Closed-walk bounds for the Γ-matrix Kitaev model on a 3/8-depleted simple cubic lattice, K = (1, 1, 1, 1)

Spins 3/2, each with five anticommuting Hermitian matrices Γ that square to 1, sit on an infinite simple cubic lattice with 3/8 of its sites removed. Its 3D cell has five sites (A1, A2, B, C1, C2), and B(−1,0,0) is B shifted by (−1,0,0) cells. Each cell's eight bonds form four symmetry classes:
class 1, K₁ = 1: A1–B, A1–B(−1,0,0), A2–B, A2–B(−1,0,0) (making one-dimensional strands)
class 2, K₂ = 1: A1–C1, A2–C2 (making dimers)
class 3, K₃ = 1: A1–A2(0,−1,0) (making dimers)
class 4, K₄ = 1: C1–C2(0,0,−1) (making dimers)
A site uses a different Γ for each of its bonds in H = Σ K ΓᵢΓⱼ. Bound the ground-state energy per site, e, without assuming a flux sector.

Bounds are rounded outwards (lower ones down, upper ones up), and any percentage after “over” down. Gaps come from the printed bounds.

Kitaev's mapping turns H into free Majorana fermions with conserved bond signs uᵢⱼ = −uⱼᵢ = ±1. For the best signs, e = −⟨|ε|⟩/2, averaged over the eigenvalues ε of Mᵢⱼ = iKuᵢⱼ. Row sums show |ε| ≤ 4. The moments μₙ = ⟨εⁿ⟩ count closed walks, and odd loops cancel against their reverses. Let w₁, w₂ be the mean product of iu around these loops, from −1 (π flux) to 1:
w₁: A1–B–A2–B(−1,0,0), one square a cell
w₂: A1–B–A1(1,0,0)–A2(1,−1,0)–B(0,−1,0)–A2(0,−1,0), one hexagon a cell
With ΣK² = 4 at A1, 4 at B and 2 at C1,
  μ₂ = 16/5
  μ₄ = 96/5 + (8/5)w₁
  μ₆ = 712/5 + (144/5)w₁ + (12/5)w₂
  μ₈ = 5848/5 + (1952/5)w₁ + (288/5)w₂ + (96/5)v
where −1 ≤ v ≤ 1 averages the five further loops a cell that 8 steps can trace.

Cauchy–Schwarz gives e ≥ −√μ₂/2 ≥ −0.8945. An even polynomial that touches t = |ε| from above at 1 and 3 uses more:
  171 + 235t² − 23t⁴ + t⁶ − 384t = (t − 1)²(t − 3)²(19 + 8t + t²) ≥ 0.
Averaging gives 384⟨|ε|⟩ ≤ 3119/5 − 8w₁ + (12/5)w₂, which is at most 3171/5, at w₁ = −1 and w₂ = 1. So e ≥ −1057/1280 > −0.8258.

For a trial sector, take u = 1 along each bond as listed, but −1 on A1–B(−1,0,0), A1–C1, A1(0,1,0)–B(0,1,0) and C1(0,1,0)–C2(0,1,−1), repeated by (1,1,0), (1,−1,0) and (0,0,1). Then w₁ = −1 and w₂ = 1, and this sector has μ₄ = 88/5 and μ₆ = 116. Hölder's inequality gives e ≤ −√(μ₂³/μ₄)/2 ≤ −0.6822, and polynomials under |ε| of degree 8, 12 and 32 give −0.7549, −0.7766 and −0.7924. An uncertified band sum is −0.7947.

Any even polynomial above |ε| on [0, 4] bounds e from below once every loop is given its worst flux. A linear program picks one of each degree, and Sturm's theorem checks it. The last two columns describe the uncertified optimum, and like the gap they use the loop relations.
degree | loop types | e ≥ | with loop relations | relative gap to −0.7924 | touches at t | w₁, w₂
2 | 0 | −0.8945 | −0.8945 | 13% | 1.8 | –
4 | 1 | −0.8613 | −0.8613 | 8.7% | 1.6, 4.0 | −1
6 | 2 | −0.8171 | −0.8171 | 3.1% | 1.1, 2.6 | −1, 1
8 | 4 | −0.8147 | −0.8134 | 2.7% | 1.0, 2.6, 4.0 | −1, 1
10 | 12 | −0.8062 | −0.8028 | 1.3% | 0.8, 2.0, 2.9 | −0.89, 1
12 | 31 | −0.8048 | −0.8013 | 1.1% | 0.7, 1.9, 2.8, 4.0 | −1, 1
14 | 87 | −0.8039 | −0.7995 | 0.90% | 0.7, 1.7, 2.6, 2.9 | −0.98, 1
The 3610 loop relations at degree 14 are among the linear inequalities that follow when two loops' signs fix that of a third.

The best lower bound is the table's entry for degree 14 with loop relations, from a separate polynomial that isn't printed. So −0.7995 ≤ e ≤ −0.7924. At degree 14 with the loop relations, w₁ ≥ −0.31 would force e ≥ −0.7923, so over 65% of those squares have π flux. The 0.0071 between the bounds is too wide for this energy argument to fix the sign of w₂.